30 free fermions in a floor plan of eleven rectangles

· · · A B · ·
· · C D E F G
H I J K · · ·

The lettered columns are 3, 2, 2, 1, 2, 1 and 1 wide, and the rows, from the top, 2, 3 and 1 high. Spinless fermions fill the lowest 30 levels λₙ of the continuum −∇² in their union, which has hard walls. Bound each level and the total energy. What would spin change?

Bounds are rounded outwards (lower ones down, upper ones up). Gaps and percentages come from the printed bounds.

With area 35, the Li–Yau bound on the sum is 2π×30²/35 ≥ 161.5. Cutting the region into rectangles, and freeing each side that isn't entirely wall, lowers every level. A rectangle's levels are π² times the sum of (half-waves/length)² along x and y:

piece | size | hard on | levels/π²
AB | 3×2 | left, right, top | (1/3)² + (1/4)² = 25/144; (2/3)² + (1/4)² = 73/144; (1/3)² + (3/4)² = 97/144; (2/3)² + (3/4)² = 145/144; 1 + (1/4)² = 17/16; too high: 1 + (3/4)² = 25/16
CDE | 5×3 | left | (1/10)² + 0 = 1/100; (3/10)² + 0 = 9/100; (1/10)² + (1/3)² = 109/900; (3/10)² + (1/3)² = 181/900; (1/2)² + 0 = 1/4; (1/2)² + (1/3)² = 13/36; (1/10)² + (2/3)² = 409/900; (7/10)² + 0 = 49/100; (3/10)² + (2/3)² = 481/900; (7/10)² + (1/3)² = 541/900; (1/2)² + (2/3)² = 25/36; (9/10)² + 0 = 81/100; (9/10)² + (1/3)² = 829/900; (7/10)² + (2/3)² = 841/900; (1/10)² + 1 = 101/100; (3/10)² + 1 = 109/100; too high: (11/10)² + 0 = 121/100
FG | 2×3 | right, bottom, top | (1/4)² + (1/3)² = 25/144; (1/4)² + (2/3)² = 73/144; (3/4)² + (1/3)² = 97/144; (3/4)² + (2/3)² = 145/144; (1/4)² + 1 = 17/16; too high: (3/4)² + 1 = 25/16
HI | 5×1 | left, bottom, top | (1/10)² + 1 = 101/100; (3/10)² + 1 = 109/100; too high: (1/2)² + 1 = 5/4
JK | 3×1 | right, bottom | (1/6)² + (1/2)² = 5/18; (1/2)² + (1/2)² = 1/2; (5/6)² + (1/2)² = 17/18; too high: (7/6)² + (1/2)² = 29/18

Hard partitions raise every level:

piece | size | levels/π²
AB | 3×2 | (1/3)² + (1/2)² = 13/36; (2/3)² + (1/2)² = 25/36; (1/3)² + 1 = 10/9; 1 + (1/2)² = 5/4; (2/3)² + 1 = 13/9; too high: 1 + 1 = 2
CDEFG | 7×3 | (1/7)² + (1/3)² = 58/441; (2/7)² + (1/3)² = 85/441; (3/7)² + (1/3)² = 130/441; (4/7)² + (1/3)² = 193/441; (1/7)² + (2/3)² = 205/441; (2/7)² + (2/3)² = 232/441; (5/7)² + (1/3)² = 274/441; (3/7)² + (2/3)² = 277/441; (4/7)² + (2/3)² = 340/441; (6/7)² + (1/3)² = 373/441; (5/7)² + (2/3)² = 421/441; (1/7)² + 1 = 50/49; (2/7)² + 1 = 53/49; 1 + (1/3)² = 10/9; (6/7)² + (2/3)² = 520/441; (3/7)² + 1 = 58/49; (4/7)² + 1 = 65/49; (8/7)² + (1/3)² = 625/441; 1 + (2/3)² = 13/9; (5/7)² + 1 = 74/49; too high: (6/7)² + 1 = 85/49
HIJK | 8×1 | (1/8)² + 1 = 65/64; (1/4)² + 1 = 17/16; (3/8)² + 1 = 73/64; (1/2)² + 1 = 5/4; (5/8)² + 1 = 89/64; too high: (3/4)² + 1 = 25/16

Crouzeix–Raviart levels μₙ on triangles of diameter at most h give 1/λₙ ≤ 1/μₙ + (0.1893h)² (Liu). This proves λ₃₄ ≥ 15.8, which lets the Lehmann–Goerisch method turn 33 piecewise polynomial Ritz functions into lower bounds. Level by level, there are four lower bounds and two upper ones:

n | ≥ cut | ≥ enclosing 12×6 box | ≥ Liu | ≥ Lehmann | ≤ Ritz | ≤ partitioned
1 | 0.09 | 0.34 | 0.88 | 0.89169 | 0.89171 | 1.30
2 | 0.88 | 0.54 | 1.57 | 1.58086 | 1.58087 | 1.91
3 | 1.19 | 0.89 | 2.07 | 2.07650 | 2.07652 | 2.91
4 | 1.71 | 1.16 | 2.80 | 2.81098 | 2.81099 | 3.57
5 | 1.71 | 1.37 | 3.29 | 3.30975 | 3.30976 | 4.32
6 | 1.98 | 1.37 | 3.92 | 3.94684 | 3.94686 | 4.59
7 | 2.46 | 1.71 | 4.35 | 4.37104 | 4.37105 | 5.20
8 | 2.74 | 1.98 | 4.75 | 4.79310 | 4.79313 | 6.14
9 | 3.56 | 2.19 | 5.74 | 5.78269 | 5.78271 | 6.20
10 | 4.48 | 2.53 | 5.81 | 5.85167 | 5.85168 | 6.86
11 | 4.83 | 2.74 | 6.32 | 6.37669 | 6.37671 | 7.61
12 | 4.93 | 2.74 | 6.56 | 6.61212 | 6.61214 | 8.35
13 | 5.00 | 2.81 | 7.27 | 7.32468 | 7.32470 | 9.43
14 | 5.00 | 3.08 | 7.73 | 7.81537 | 7.81541 | 10.03
15 | 5.27 | 3.56 | 8.15 | 8.22239 | 8.22241 | 10.08
16 | 5.93 | 3.56 | 8.95 | 9.05380 | 9.05386 | 10.49
17 | 6.64 | 3.63 | 9.55 | 9.66301 | 9.66307 | 10.68
18 | 6.64 | 4.18 | 9.94 | 10.05862 | 10.05869 | 10.97
19 | 6.85 | 4.45 | 10.19 | 10.30946 | 10.30952 | 10.97
20 | 7.99 | 4.45 | 10.47 | 10.58777 | 10.58782 | 11.26
21 | 9.09 | 4.66 | 10.67 | 10.79446 | 10.79452 | 11.64
22 | 9.22 | 4.66 | 10.75 | 10.87480 | 10.87485 | 11.69
23 | 9.32 | 4.93 | 11.15 | 11.28114 | 11.28119 | 12.34
24 | 9.93 | 5.00 | 11.42 | 11.55622 | 11.55630 | 12.34
25 | 9.93 | 5.48 | 11.55 | 11.68388 | 11.68397 | 13.10
26 | 9.96 | 5.48 | 12.10 | 12.25275 | 12.25296 | 13.73
27 | 9.96 | 5.82 | 12.87 | 13.04210 | 13.04232 | 13.99
28 | 10.48 | 5.82 | 13.28 | 13.45998 | 13.46031 | 14.26
29 | 10.48 | 6.09 | 13.54 | 13.72528 | 13.72566 | 14.26
30 | 10.75 | 6.64 | 13.73 | 13.92800 | 13.92839 | 14.91

Below, bracketing sums the cut and partitioned columns, and the finer Liu row and the last row sum theirs. The other rows are separate runs. Rows with a polynomial degree use Lehmann–Goerisch and Ritz, on meshes that are plain or graded towards the re-entrant corners. Liu's totals are compared with the last upper bound.

method | size | total ≥ | total ≤ | gap/upper | time
bracketing | 5 and 3 pieces | 179 | 276 | 35% | –
Liu, h = 0.56 | 908 edges | 210.1 | – | 14% | 0.1 s
Liu, h = 0.14 | 15008 edges | 241.3 | – | 1.1% | 3.8 s
degree 2 | 277 functions | no bound, as Ritz value 33 is 16.40 | 253.2 | – | 30 ms
degree 3 | 652 functions | 240.3 | 244.8 | 1.8% | 80 ms
degree 3, graded | 1078 functions | 242.4 | 244.5 | 0.86% | 0.1 s
degree 5, graded | 4296 functions | 244.0376 | 244.0401 | 0.0010% | 0.5 s

With spin ½, the 30 particles can share orbitals.

up, down | lower | upper | share of the polarized energy
29, 1 | 231.00 | 231.01 | 95%
28, 2 | 218.85 | 218.86 | 90%
27, 3 | 207.47 | 207.48 | 85%
26, 4 | 197.24 | 197.25 | 81%
25, 5 | 188.29 | 188.31 | 77%
24, 6 | 180.56 | 180.57 | 74%
23, 7 | 173.37 | 173.38 | 71%
22, 8 | 166.88 | 166.89 | 68%
21, 9 | 161.79 | 161.80 | 66%
20, 10 | 156.85 | 156.86 | 64%
19, 11 | 152.64 | 152.65 | 63%
18, 12 | 148.94 | 148.95 | 61%
17, 13 | 146.21 | 146.22 | 60%
16, 14 | 144.36 | 144.37 | 59%
15, 15 | 143.53 | 143.54 | 59%